Casimir inequalities for the spin-2 Heisenberg J₁–J₂–J₃ chain

Each site n ∈ ℤ has a spin Sₙ of length 2 (ħ = 1), and

H = Σₙ [4 (Sₙ·Sₙ₊₁ + Sₙ·Sₙ₊₃) + Sₙ·Sₙ₊₂].

Bound the ground-state energy per site, e, in exact rationals by adding angular momenta.

Bounds are rounded outwards (lower ones down, upper ones up), but a fraction's decimal after ≈ is rounded to the nearest. The gap and percentages come from the printed bounds, and the one after “at most” is rounded up.

Averaged over n, let x = ⟨Sₙ·Sₙ₊₁⟩, y = ⟨Sₙ·Sₙ₊₂⟩ and z = ⟨Sₙ·Sₙ₊₃⟩, so that e = 4x + y + 4z. A block here is two groups of spins, with one coupling inside each and one between them. The pairs in a group of total length A add up to [A(A + 1) − Σs(s + 1)]/2, and groups of lengths A ≥ B have a scalar product in [−B(A + 1), AB]. A block's lowest level is a linear inequality on the means, and a linear program combines these.

Single bonds give x ≥ −6, y ≥ −6 and z ≥ −6, so e ≥ −24 − 6 − 24 = −54.

Blocks of three spins:
- S₂·(S₁ + S₃) ≥ −2×(4 + 1), so x ≥ −5 (the last optimum had −6).
- With S₂ + S₄ of length 0, 1, 2, 3 or 4, 2 S₁·(S₂ + S₄) + S₂·S₄ is at least −6, −11, −15, −16 or −16, so 2x + y + 2z ≥ −16 (was −30).
- S₄·(S₁ + S₇) ≥ −2×(4 + 1), so z ≥ −5 (was −6).
Then e = 2x + (2x + y + 2z) + 2z ≥ −10 − 16 − 10 = −36. An optimal point is x = −5, y = 4, z = −5.

Blocks of four spins:
- (S₁ + S₂ + S₃ + S₄)² ≥ 0 puts its six pairs' sum at or above (0 − 4×6)/2, so 3x + 2y + z ≥ −12.
- S₂·(S₁ + S₃ + S₅) ≥ −2×(6 + 1), so 2x + z ≥ −14 (was −15).
- S₄·(S₁ + S₃ + S₇) ≥ −2×(6 + 1), so x + 2z ≥ −14 (was −15).
Then e = (1/2)(3x + 2y + z) + (1/2)(2x + z) + (3/2)(x + 2z) ≥ −6 − 7 − 21 = −34. An optimal point is x = −14/3, y = 10/3, z = −14/3.

Blocks of five spins:
- With S₂ + S₃ + S₄ of length 0, 1, 2, 3, 4, 5 or 6, 3 (S₁ + S₅)·(S₂ + S₃ + S₄) + 5 (S₂·S₃ + S₂·S₄ + S₃·S₄) is at least −45, −55, −60, −60, −55, −42 or −24, so 16x + 11y + 6z ≥ −60 (was −66).
- S₄·(S₁ + S₃ + S₅ + S₇) ≥ −2×(8 + 1), so x + z ≥ −9 (was −28/3).
Then e = (1/11)(16x + 11y + 6z) + (18/11)(x + z) + (10/11)(x + 2z) ≥ −60/11 − 162/11 − 140/11 = −362/11 ≈ −32.9091. An optimal point is x = −4, y = 34/11, z = −5. Such blocks of six gain nothing in x, y and z alone.

Bring in the uncoupled p = ⟨Sₙ·Sₙ₊₄⟩ and q = ⟨Sₙ·Sₙ₊₆⟩, which must cancel in the end:
- With S₁ + S₃ + S₅ + S₇ of length 0, 1, 2, 3, 4, 5, 6, 7 or 8, 4 S₄·(S₁ + S₃ + S₅ + S₇) + S₁·S₃ + S₁·S₅ + S₁·S₇ + S₃·S₅ + S₃·S₇ + S₅·S₇ is at least −12, −23, −33, −38, −42, −45, −47, −48 or −48, so 8x + 3y + 8z + 2p + q ≥ −48.
- With S₁ + S₃ of length 0, 1, 2, 3 or 4, −2 S₇·(S₁ + S₃) + S₁·S₃ is at least −6, −9, −11, −12 or −12, so y − 2p − 2q ≥ −12.
- S₁·S₅ ≤ 2×2, so p ≤ 4.
Then e = (2/7)(8x + 3y + 8z + 2p + q) + (12/7)(x + z) + (1/7)(y − 2p − 2q) − (2/7)p ≥ −96/7 − 108/7 − 12/7 − 8/7 = −32. An optimal point is x = −5, y = 4, z = −4, p = 4, q = 4.

All two-group blocks of up to six among seven consecutive spins, with 6 unknowns, stay at −32. The uncoupled p and q were picked with hindsight, by trying subsets of the means in this program's certificate.

From above, take products of blocks in which two groups at full length are coupled to their least total spin. The projection theorem gives the moments, and a bond between blocks has their product. Periods of 1, 2, 3, 4 and 6 sites were searched.
- Single spins, repeated every two sites: point S₁ up and S₂ down. Then x = −4, y = 4 and z = −4, so e ≤ −28.
- Pairs: nothing lower was found.
- Up to four spins: nothing lower was found.

Numerically, locally translation-invariant density matrices on 5 spins certify e ≥ −33.844 (0.7 s), and a matrix-product state of bond dimension 32 certifies e ≤ −30.967 (1 s). The gap between the rational bounds −32 and −28 is 4.00, about 13% of |e| ≈ 30.967. By the numerical bounds, the rational lower bound's own error is at most 26% of that gap.

The matrix-product state has x = −4.389, y = 3.886, z = −4.324, p = 3.736 and q = 3.555 (uncertified). Its excess over −32, which includes its own error, is the sum of each inequality's slack times its multiplier:

inequality | slack | multiplier | product
8x + 3y + 8z + 2p + q ≥ −48 | 0.981 | 2/7 | 0.280
x + z ≥ −9 | 0.287 | 12/7 | 0.492
y − 2p − 2q ≥ −12 | 1.304 | 1/7 | 0.186
p ≤ 4 | 0.264 | 2/7 | 0.075

These products, from the rounded means, add up to 1.033.

With coupling J on the x and z bonds, e = Jx + y + Jz. Keep to coupled pairs. Other blocks then matter too:
- S₃·(S₁ + S₅) ≥ −2×(4 + 1), so y ≥ −5.
- With S₃ + S₄ of length 0, 1, 2, 3 or 4, 4 (S₁ + S₆)·(S₃ + S₄) + 5 S₃·S₄ is at least −30, −45, −55, −60 or −60, so 5x + 8y + 8z ≥ −60.
- Of the 25 choices of length for S₁ + S₄ and S₂ + S₃, 6 (S₁ + S₄)·(S₂ + S₃) + 10 S₁·S₄ + 3 S₂·S₃ is least at (0, 0), (2, 3), (2, 4) and (3, 4), the first giving 0 − 60 − 18 = −78, so 15x + 12y + 10z ≥ −78.
- Of the 25 choices of length for S₁ + S₄ and S₂ + S₃, 4 (S₁ + S₄)·(S₂ + S₃) + 10 S₁·S₄ + S₂·S₃ is least at (0, 0), (1, 3), (1, 4) and (2, 4), the first giving 0 − 60 − 6 = −66, so 9x + 8y + 10z ≥ −66.

J | optimal x, y, z | e ≥
0 to 98/113 | 40/49, −5, −295/98 | −5 − (215/98)J
98/113 to 35/38 | 60/77, −54/11, −237/77 | −54/11 − (177/77)J
35/38 to 15/13 | 12/23, −87/23, −93/23 | −87/23 − (81/23)J
15/13 to 106/91 | −18/13, −12/13, −60/13 | −12/13 − 6J
106/91 to 16/11 | −64/29, 14/29, −5 | 14/29 − (209/29)J
16/11 to 8 | −4, 34/11, −5 | 34/11 − 9J